An acceptor in a cubic valence band without spin–orbit coupling under uniaxial strain

The Luttinger parameters are γ₁ = 1, γ₂ = 0.05 and γ₃ = 0.1. With spin-1 matrices J, in effective atomic units, H = 0.6p² − 0.15Σ_a p_a²J_a² − 0.3Σ_(a<b) p_ap_b(J_aJ_b + J_bJ_a) + 0.25J_z² − 1/r. Enclose E, the lowest level with F_z = L_z + J_z ≡ 1 mod 4 and even parity, in the 3D continuum.

Bounds, including intermediate ones, are rounded outwards (lower ones down, upper ones up), and each ε up to which W ≥ 0 is proved is rounded down; even an exact value may get a small safety margin. Gaps and percentages come from the printed numbers.

The bands' inverse masses are 0.9 and 1.2 along [001], and 0.8 and 1.4 along [111]. At p = 0 the states J_z = 1, 0, −1 have energies 0.25, 0 and 0.25, so the lowest edge is E₀ = 0. The kinetic energy is ½p·Gp for a 9×9 matrix G, whose symmetric choice has eigenvalues 0.6 (×3), 0.9 (×2), 1.2 (×3) and 1.8. The momenta commute, so 0.15iε_abc J_c can be added to G_ab for free, which makes them 0.75 (×5), 1.05 (×3) and 2.1.

The kinetic energy is at least 0.3745p², and the sector's lowest Coulomb level has n = 1, so E ≥ −1/(2·0.749·1²) ≥ −0.6676. From above, the trial function e^(−λr) with nℓ, m, spin = 1s, 0, 1 has ⟨H⟩ = 0.5λ² − λ + 0.25, and λ = 1 gives E ≤ −0.25.

To prove E ≥ ε, show that H − ε has no negative eigenvalue. For a share t of the kinetic energy, write H − ε = [t(p² + λ²)/2 − 1/r] + W. The bracket is diagonal in the Sturmians, which are Coulomb functions with the common exponent λ and ⟨1/r⟩ = 1. Its entries are tλn − 1, with n = radial nodes + ℓ + 1, so only the first few are negative. W is a sum of squares ‖Xψ‖². Projecting each Xψ on a few Sturmians can only lower it, and leaves a finite matrix (Bazley–Fox).

Take t = 0.74, λ = 1.25 and ε = −0.5782, so that W = ½p·(G − 0.74)p + diag(0.250075, 0.000075, 0.250075). Drop the last term, which is positive. Let c₁ to c₇ be ψ's coefficients on (nℓ, m, spin) = (1s, 0, 1), (2s, 0, 1), (3s, 0, 1), (3d, 2, −1), (3d, 1, 0), (3d, 0, 1), (3d, −2, −1). The bracket is nonnegative on all others, and on these it gives
  −0.075c₁² + 0.85c₂² + 1.775c₃² + 1.775c₄² + 1.775c₅² + 1.775c₆² + 1.775c₇².
Projected on n ≤ 2, the term in p·(G − t)p adds
  0.1219(c₁ − (√3/3)c₃ + (15/13)c₄ − (10√2/13)c₅ + (5√6/39)c₆ − (5/13)c₇)²
  + 0.1252(c₄ − 0.3664c₅ + 0.5642c₆ + 0.4319c₇)²
  + 0.03270(c₅ + 1.237c₆ − 0.9533c₇)²
  + 0.02929(c₆ − 0.5289c₇)²
  + 0.02070(c₇)².
The sum has the diagonal 0.0469, 0.850, 1.82, 2.06, 1.97, 1.91, 1.87. Eliminating c₇ down to c₁ gives the pivots 1.87, 1.91, 1.97, 2.04, 1.81, 0.850, 0.026. With no negative pivots, E ≥ −0.5782.

Now every square is projected on n ≤ N + 1 and ℓ ≤ max ℓ + 1. The upper bound is Rayleigh–Ritz's on n ≤ N, with its own λ, and both are checked in interval arithmetic.
N | max ℓ | functions | λ | t | lower | upper | gap/binding | seconds, given λ
1 | 0 | 1 | 0.95 | 0.74 | −0.339 | −0.250 | 0.32 | 0.1
2 | 1 | 2 | 0.9 | 0.74 | −0.307 | −0.250 | 0.21 | 0.1
3 | 2 | 7 | 0.9 | 0.72 | −0.294 | −0.2739 | 0.073 | 0.1
5 | 4 | 24 | 0.9 | 0.69 | −0.2834 | −0.27596 | 0.027 | 0.2
7 | 5 | 48 | 0.8 | 0.74 | −0.2797 | −0.27619 | 0.013 | 0.2
10 | 6 | 124 | 0.8 | 0.74 | −0.2777 | −0.27626 | 0.0052 | 0.3
14 | 7 | 212 | 0.8 | 0.74 | −0.27686 | −0.27627 | 0.0021 | 0.4
20 | 8 | 500 | 0.8 | 0.74 | −0.27651 | −0.27628 | 8.3e-4 | 2
24 | 9 | 640 | 0.8 | 0.74 | −0.27642 | −0.27628 | 5.1e-4 | 3
The binding energy obeys 0.27628 ≤ −E ≤ 0.27642, and relative gaps use its lower end. The earlier lower bounds fall short of the best upper one by 142% (G's least eigenvalue) and 109% (the worked projection).

Keeping only the lowest angular momenta, at N = 14 and the same λ, with t searched afresh:
max ℓ | its weight in ψ at N = 24 (uncertified) | lower | upper
0 | 0.97086 | −0.288 | −0.249
2 | 0.02897 | −0.27697 | −0.27601
4 | 1.7e-4 | −0.27687 | −0.27627

At N = 14 and λ = 0.8, a small t leaves more Sturmians with tλn < 1, and a large t makes W ≥ 0 fail sooner:
t | 1/(tλ) | W ≥ 0 is proved up to ε = | lower
0.07 | 17.9 | −0.0224 | none found
0.2 | 6.25 | −0.0640 | −0.291
0.4 | 3.13 | −0.1280 | −0.2795
0.74 | 1.69 | −0.2368 | −0.27686

The best Ritz function's moments (uncertified), with the first trial's in brackets, are ⟨1/r⟩ ≈ 1.04 (1.00), ⟨r⟩ ≈ 1.46 (1.50), ⟨p²⟩ ≈ 1.15 (1.00), ⟨J_z⟩ ≈ 0.962 (1.00) and ⟨J_z²⟩ ≈ 0.981 (1.00).

Other levels, bounded the same way:
sector | level | lower | upper | level − E ≥ | ≤
F_z ≡ 0 mod 4, even | 1 | −0.52001 | −0.51989 | −0.24373 | −0.24347
F_z ≡ 1 mod 4, odd | 1 | −0.13394 | −0.13393 | 0.14234 | 0.14249
F_z ≡ 0 mod 4, odd | 1 | −0.12085 | −0.12083 | 0.15543 | 0.15559

Varying the coefficient of J_z²:
coefficient of J_z² | binding at least | at most
0 | 0.52317 | 0.52329
0.125 | 0.39941 | 0.39955
0.25 | 0.27628 | 0.27642
0.5 | 0.05886 | 0.05923
1 | 0.05476 | 0.05477